Choosing moments to bound the energy of a C₂₀H₁₄ hydrocarbon with four hexagons in the Hubbard model

The molecule is C₂₀H₁₄, with the SMILES C=Cc1cc2ccc3cc(C=C)cc4ccc(c1)c2c34. Its 20 carbons, numbered in that order, have one π orbital each, and the 23 bonds are 1–2–…–12, 13–14–15–16–17–18, 19–20, 3–18, 5–19, 8–20, 10–13, 14–20 and 17–19. The Hamiltonian is H = −t Σ hᵢⱼ + U Σ nᵢ↑nᵢ↓, where hᵢⱼ = Σσ (c†ᵢσ cⱼσ + h.c.) hops along a bond. Here t = 1 and U = 8, so energies are in units of t.

E₀ is the lowest energy of this finite lattice model with 20 π electrons. Which of 11 families of constraints raise a lower bound on it most?

Bounds are rounded outwards (lower ones down, upper ones up). Unless stated otherwise, gaps and percentages come from the printed numbers.

The Hückel levels are ±2.555, ±2.140, ±1.802, ±1.753, ±1.364, ±1.247, ±1, ±0.783, ±0.586 and ±0.445, so 20 free electrons close a shell below a gap of 0.890, at a total of −27.35. With the interaction, the best determinant found, which breaks spin symmetry with |n↑ − n↓| up to 0.97, gives E₀ ≤ −5.621, and a matrix-product state of bond dimension 200 gives E₀ ≤ −7.250. Their difference, 1.629, serves as the correlation energy.

A ground state makes the matrix ⟨A†B⟩ positive semidefinite for A, B in any list of operators, and has ⟨A†(Σnᵢ − 20)⟩ = 0, so the least ⟨H⟩ under these conditions is a lower bound. The first list has 1, cᵢσ, nᵢ, nᵢ↑nᵢ↓, cᵢ↑cᵢ↓, the spins Sᵢ and their adjoints. Averaging over spin rotations, particle–hole conjugation and the four permutations of the atoms that preserve H leaves 285 unknown moments, and the bound is −27.352, which up to rounding is no better than dropping the interaction. No state has the optimal moments found. They make atom 2 empty, single and double with probabilities p₀ = 0.000, p₁ = 1.000 and p₂ = 0.000, for which Cauchy–Schwarz limits √(⟨h₁₂⟩² + ⟨h₂₃⟩²) to √(8p₁)(√p₀ + √p₂) = 0.00, yet they have √(1.823² + 0.810²) = 1.99.

At atom 3 the equations of motion are
  [c₃↑, H] = −c₂↑ − c₄↑ − c₁₈↑ + 8n₃↓c₃↑,
  [n₃↓c₃↑, H] = 8n₃↓c₃↑ − (n₃↓c₂↑ − S⁻₃c₂↓ + c†₂↓c₃↑c₃↓) − (n₃↓c₄↑ − S⁻₃c₄↓ + c†₄↓c₃↑c₃↓) − (n₃↓c₁₈↑ − S⁻₃c₁₈↓ + c†₁₈↓c₃↑c₃↓).
They suggest some of these 11 candidates, each taken together with adjoints, spin-rotated images and i ↔ j:
- Hubbard operators: nᵢ↓cᵢ↑ on the 20 atoms
- bond hops: c†ᵢσ cⱼσ′ on the 23 bonds
- bond pairs: cᵢσ cⱼσ′ on the 23 bonds
- spin-dressed electrons: Sᶻᵢcⱼ↑ + S⁻ᵢcⱼ↓ on the 23 bonds
- charge-dressed electrons: nᵢcⱼ↑ on the 23 bonds
- electron triples: cᵢ↑cᵢ↓cⱼ↑ on the 23 bonds
- spin twists: Sᵢ×Sⱼ on the 23 bonds
- distant pair dressings: c†ₖ↓cᵢ↑cᵢ↓ on the 34 pairs i, k two bonds apart
- distant pairs: cᵢσ cₖσ′ on the 34 pairs i, k two bonds apart
- two-site density matrices: ρ ⪰ 0 on the 23 bonds
- three-site density matrices: ρ ⪰ 0 on the 34 connected triples

Each round tries every candidate left. The table gives the share of the remaining gap that it closes, and the best is kept. A row ends when its family is kept. We stop after six rounds. Figures for sets whose bounds aren't printed use unrounded values.

candidate | round 1 | round 2 | round 3 | round 4 | round 5 | round 6
Hubbard operators | 88%
bond hops | 83% | 1% | 13% | 0.3% | 1% | 0.2%
bond pairs | 64% | 0% | 0% | 0.5% | 0.1% | 0.4%
spin-dressed electrons | 0% | 51%
charge-dressed electrons | 79% | 19% | 2% | 6%
electron triples | 0% | 0% | 0% | 0.3% | 0.1% | 1%
spin twists | 0% | 0% | 32% | 1% | 2% | 2%
distant pair dressings | 0% | 0.4% | 1% | 2% | 4%
distant pairs | 0% | 0% | 29% | 0% | 0% | 0%
two-site density matrices | 43% | 0% | 0% | 0% | 0% | 0%
three-site density matrices | 83% | 25% | 38%

round | added | moments | largest block | seconds for the kept set | E₀ ≥ | gap/correlation energy
1 | Hubbard operators | 370 | 14 | 0.1 | −9.641 | 147%
2 | spin-dressed electrons | 726 | 28 | 0.5 | −8.424 | 72%
3 | three-site density matrices | 996 | 28 | 1.4 | −7.982 | 45%
4 | charge-dressed electrons | 1533 | 42 | 4.8 | −7.938 | 42%
5 | distant pair dressings | 2784 | 60 | 19 | −7.909 | 40%
6 | spin twists | 2848 | 60 | 17 | −7.895 | 40%

The spin-dressed electrons work together with the Hubbard operators: they raise the bound by under 0.001 in round 1, but by 1.217 in round 2. Once the Hubbard operators are in, the gain from bond hops falls from 16.660 to 0.022. Leaving one family out of the final set multiplies its gap by 2.6 (Hubbard operators), 2.2 (spin-dressed electrons), 1.14 (three-site density matrices), 1.09 (charge-dressed electrons), 1.04 (distant pair dressings) and 1.02 (spin twists).

Here are some uncertified moments of the optima found, beside the symmetry-averaged trial state's. Spin correlations are left out where the energy needn't fix them yet.

moment | round 1 | round 2 | round 6 | trial state
⟨n₁↑n₁↓⟩ | 0.024 | 0.025 | 0.026 | 0.026
⟨n₂↑n₂↓⟩ | 0.042 | 0.040 | 0.039 | 0.037
⟨n₃↑n₃↓⟩ | 0.056 | 0.053 | 0.051 | 0.049
⟨n₄↑n₄↓⟩ | 0.038 | 0.039 | 0.040 | 0.038
⟨n₅↑n₅↓⟩ | 0.055 | 0.053 | 0.054 | 0.050
⟨n₆↑n₆↓⟩ | 0.040 | 0.040 | 0.041 | 0.038
⟨n₁₉↑n₁₉↓⟩ | 0.053 | 0.052 | 0.054 | 0.050
⟨h₁₂⟩ | 0.833 | 0.816 | 0.832 | 0.842
⟨h₂₃⟩ | 0.703 | 0.566 | 0.470 | 0.427
⟨h₃₄⟩ | 0.723 | 0.677 | 0.666 | 0.624
⟨h₄₅⟩ | 0.726 | 0.684 | 0.672 | 0.610
⟨h₅₆⟩ | 0.719 | 0.637 | 0.599 | 0.515
⟨h₅,₁₉⟩ | 0.683 | 0.606 | 0.597 | 0.565
⟨h₆₇⟩ | 0.779 | 0.756 | 0.769 | 0.740
⟨S₁·S₂⟩ | – | −0.620 | −0.627 | −0.642
⟨S₂·S₃⟩ | – | −0.350 | −0.214 | −0.193
⟨S₃·S₄⟩ | – | −0.455 | −0.393 | −0.385
⟨S₄·S₅⟩ | – | −0.461 | −0.395 | −0.370
⟨S₅·S₆⟩ | – | −0.416 | −0.322 | −0.277
⟨S₅·S₁₉⟩ | – | −0.371 | −0.292 | −0.312

With the multipliers checked in interval arithmetic, the families kept give −7.895 ≤ E₀ ≤ −7.250. For other values of U, here is the bracket with the first list and Hubbard operators, and the share of it that one more family closes.

U | 1 | 2 | 4 | 16
E₀ ≤ | −22.605 | −18.661 | −12.817 | −3.757
E₀ ≥ | −22.943 | −19.556 | −14.827 | −5.440
bond hops | 0% | 0.1% | 1% | 1%
bond pairs | 0% | 0% | 0% | 0%
spin-dressed electrons | 37% | 49% | 49% | 55%
charge-dressed electrons | 16% | 18% | 18% | 17%
electron triples | 0% | 0% | 0% | 0%
spin twists | 0% | 0% | 0% | 0%
distant pair dressings | 6% | 4% | 2% | 0.1%
distant pairs | 0% | 0% | 0% | 0%
two-site density matrices | 0% | 0% | 0% | 0%
three-site density matrices | 7% | 12% | 17% | 33%